CH₃ torsion in 3-methylfuran: the A–E splitting

The CH₃ group of 3-methylfuran (SMILES Cc1ccoc1) turns about its C–C bond. In cm⁻¹, on 2π-periodic functions,

H = −5.61 d²/dφ² + V, V = 336(1 − cos 3φ)/2 − 5(1 − cos 6φ)/2.

V was fitted to MP2/def2-TZVP energies along a relaxed scan, and F = 5.61 comes from the reduced moment of inertia; the rounded numbers define H.

H mixes the waves exp(imφ) only within a class of m modulo 3. Let E_A and E_E be the lowest levels for m ≡ 0 and m ≡ 1, and bound δ = E_E − E_A. All claims are about this model, not about experiment.

Bounds, including derived ones, are rounded outwards (lower ones down, upper ones up). Widths, ratios and the difference of two Ritz values come from the printed numbers.

With c = cos 3φ, V = 163 − 168c + 5c² ≥ 0. The positive function exp(bc) has local energy Hψ/ψ = V + 50.49(bc − b²(1 − c²)). At b = 1.13 that is 98.52932 − 110.9463c + 69.47068c², least at c = 0.799, so by Barta's inequality both levels are at least 54.23.

In plane waves the diagonal is 5.61m² + 165.5, and m is coupled to m ± 3 by −84 and to m ± 6 by 1.25. For E_E keep the 3 waves m = −2, 1, 4, whose diagonal entries are 187.94, 171.11, 255.26. The lowest eigenvector of this block is about (0.549, 0.761, 0.346), and gives E_E ≤ 72.4.

Since V ≥ 0 and E_E ≤ 72.4, on the omitted waves H − E_E is at least the diagonal matrix 5.61m² − 72.4, which is 67.85 at m = −5, 202.49 at m = 7, 286.64 at m = −8 and 488.6 at m = 10, and larger beyond. Eliminating them (a Schur complement) therefore takes at most Σₘ H_am H_mb/(5.61m² − 72.4) from the block, as a matrix in a and b. The corners lose 84²/67.85 + 1.25²/286.64 = 104.00 at m = −2 and 84²/202.49 + 1.25²/488.6 = 34.849 at m = 4; the off-diagonal entries beside them lose −1.55 and −0.519, and the diagonal loses 0.0307 at m = 1. With 23.8 subtracted from its diagonal, the lowered block has the positive pivots 60.14, 34.24, 1.3. So E_E ≥ 23.8.

Keeping more waves of least |m| in each class gives:

waves | E_A | E_E | δ | width/final δ | time
1 | ≤ 165.5 | ≤ 171.2 | no bound | – | 2 ms
3 | [46.9, 69.8] | [23.8, 72.4] | [−46, 26] | 2300 | 8 ms
5 | [60.16, 60.69] | [59.9, 61.1] | [−0.8, 1.0] | 57 | 20 ms
7 | [60.3224, 60.3277] | [60.351, 60.366] | [0.023, 0.044] | 0.67 | 30 ms
9 | [60.323419, 60.323438] | [60.354863, 60.354932] | [0.031425, 0.031513] | 0.0028 | 50 ms
11 | [60.32342126, 60.32342130] | [60.35487248, 60.35487261] | [0.03145118, 0.03145135] | 5.4×10⁻⁶ | 70 ms

With 1 wave the omitted floor, 50.49 at |m| = 3, is not above the rounded upper bound 165.5, so E_A has no Schur bound. Barta's bound misses E_A by 6.1, or 190 times δ, and the Schur bound overtakes it with 5 waves. The two levels' brackets separate with 7 waves. The difference of two Ritz values is no bound: with 5 waves it is 0.41. For 3-methylfuran the splitting is 942.88 to 942.89 MHz, 0.00561 of the free rotor's value 5.61 cm⁻¹.

Changing one thing at a time:

change | waves | E_A | δ | lower end/0.03145118
CD₃ (F = 2.96) | 13 | [44.431, 44.432] | [0.0005852, 0.0005854] | 0.0186
CT₃ (F = 2.08) | 17 | [37.453, 37.454] | [3.587×10⁻⁵, 3.588×10⁻⁵] | 0.00114
cos 6φ term dropped | 11 | [61.766, 61.767] | [0.0300646, 0.0300652] | 0.956
coefficient 336 lowered to 290 | 11 | [55.592, 55.593] | [0.05808, 0.05809] | 1.85
coefficient 336 raised to 390 | 11 | [65.461, 65.462] | [0.01594, 0.01595] | 0.507

Without the term in cos 6φ H is Mathieu's operator with q = 336/50.49 ≈ 6.65478. The deep-well formula 302.94·√(2/π)·q^(3/4)·exp(−4√q) gives 0.03306, which is 1.10 times the certified 0.0300646.

Gaps and ratios use the printed bounds unless stated. Intermediate decimals and uncertified values are each rounded from full precision. The final splitting is the row with 11 waves.